A particle on a graph of six sites and seven bonds with two leads

A particle hops with amplitude −1 along the bonds 1–2, 1–3, 2–4, 3–5, 3–6, 4–5, 4–6, and along semi-infinite chains: one at site 3 and one at site 5. The graph's sites have energies ε, and the chains' sites 0. Is the bottom of the spectrum, E₀, a bound state below the band edge −2?
  (a) ε = (−1, 0, 1, 0, 0, 1)
  (b) ε = (0, 0, 0, 0, 0, 0)
  (c) ε = (0, 1, 1, 1, −1, 0)
  (d) ε = (1, 0, 0, 1, 0, 0)

Bounds are rounded outwards (lower ones down, upper ones up). Percentages come from the rounded numbers as printed.

(a) No hopping is positive, so for any positive ψ, H minus the ratios Hψ/ψ is a sum of squares. The least ratio is therefore a lower bound, even if ψ is not normalizable. Let ψ change by a factor x with each step out along a chain, where the ratio is then −x − 1/x. With x = 1/2 and ψ = (29, 21, 22, 23, 23, 13), Hψ on the graph is
  −29 − 21 − 22 = −72, −29 − 23 = −52, 22 − 29 − 23 − 13 − 11 = −54, −21 − 23 − 13 = −57, −22 − 23 − 23/2 = −113/2, 13 − 22 − 23 = −32
The least ratio is −72/29 there and −5/2 outside, so E₀ ≥ −5/2 = −2.5.

For an upper bound, take x = 1/2 and ψ = (9, 7, 7, 7, 7, 4). A chain at site i has the amplitudes ψᵢx, ψᵢx², …, which add ψᵢ²x²/(1 − x²) to the squared norm and −2ψᵢ²x/(1 − x²) to the energy. Over the chains Σψᵢ² = 98, so ⟨H⟩ = [−2(63 + 63 + 49 + 49 + 28 + 49 + 28) − 81 + 49 + 16 − 98·(4/3)]/[293 + 98·(1/3)] = −2414/977 ≤ −2.4708. As that is below −2, the particle binds.

Hence −2.5 ≤ E₀ ≤ −2.4708, a gap of 6.2% of the trial state's binding energy (2.4708 − 2 = 0.4708). Numerically (uncertified) E₀ ≈ −2.4737, so the lower bound has 90% of the slack.

(b) With x = 1/2 and ψ = (11, 10, 19, 15, 16, 13), Hψ is
  −10 − 19 = −29, −11 − 15 = −26, −11 − 16 − 13 − 19/2 = −99/2, −10 − 16 − 13 = −39, −19 − 15 − 8 = −42, −19 − 15 = −34
The least ratio is −29/11 there and −5/2 outside, so E₀ ≥ −29/11 ≥ −2.6364.

For an upper bound, take x = 1/2 and ψ = (4, 4, 7, 6, 6, 5). Over the chains Σψᵢ² = 85, so ⟨H⟩ = [−2(16 + 28 + 24 + 42 + 35 + 36 + 30) − 85·(4/3)]/[178 + 85·(1/3)] = −1606/619 ≤ −2.5945. As that is below −2, the particle binds.

Hence −2.6364 ≤ E₀ ≤ −2.5945, a gap of 7.0% of the trial state's binding energy (2.5945 − 2 = 0.5945). Numerically E₀ ≈ −2.5975, so the lower bound has 93% of the slack.

(c) With x = 1/2 and ψ = (10, 7, 17, 14, 29, 13), Hψ is
  −7 − 17 = −24, 7 − 10 − 14 = −17, 17 − 10 − 29 − 13 − 17/2 = −87/2, 14 − 7 − 29 − 13 = −35, −29 − 17 − 14 − 29/2 = −149/2, −17 − 14 = −31
The least ratio is −149/58 there and −5/2 outside, so E₀ ≥ −149/58 ≥ −2.5690.

For an upper bound, take x = 1/2 and ψ = (3, 2, 5, 4, 9, 4). Over the chains Σψᵢ² = 106, so ⟨H⟩ = [−2(6 + 15 + 8 + 45 + 20 + 36 + 16) + 4 + 25 + 16 − 81 − 106·(4/3)]/[151 + 106·(1/3)] = −1408/559 ≤ −2.5187. As that is below −2, the particle binds.

Hence −2.5690 ≤ E₀ ≤ −2.5187, a gap of 9.7% of the trial state's binding energy (2.5187 − 2 = 0.5187). Numerically E₀ ≈ −2.5226, so the lower bound has 92% of the slack.

(d) With x = 6/11 and ψ = (12, 12, 29, 16, 24, 19), Hψ is
  12 − 12 − 29 = −29, −12 − 16 = −28, −12 − 24 − 19 − 174/11 = −779/11, 16 − 12 − 24 − 19 = −39, −29 − 16 − 144/11 = −639/11, −29 − 16 = −45
The least ratio is −779/319 there and −157/66 outside, so E₀ ≥ −779/319 ≥ −2.4421.

For an upper bound, take x = 1/2 and ψ = (3, 3, 8, 4, 6, 5). Over the chains Σψᵢ² = 100, so ⟨H⟩ = [−2(9 + 24 + 12 + 48 + 40 + 24 + 20) + 9 + 16 − 100·(4/3)]/[159 + 100·(1/3)] = −1387/577 ≤ −2.4038. As that is below −2, the particle binds.

Hence −2.4421 ≤ E₀ ≤ −2.4038, a gap of 9.5% of the trial state's binding energy (2.4038 − 2 = 0.4038). Numerically E₀ ≈ −2.4091, so the lower bound has 86% of the slack.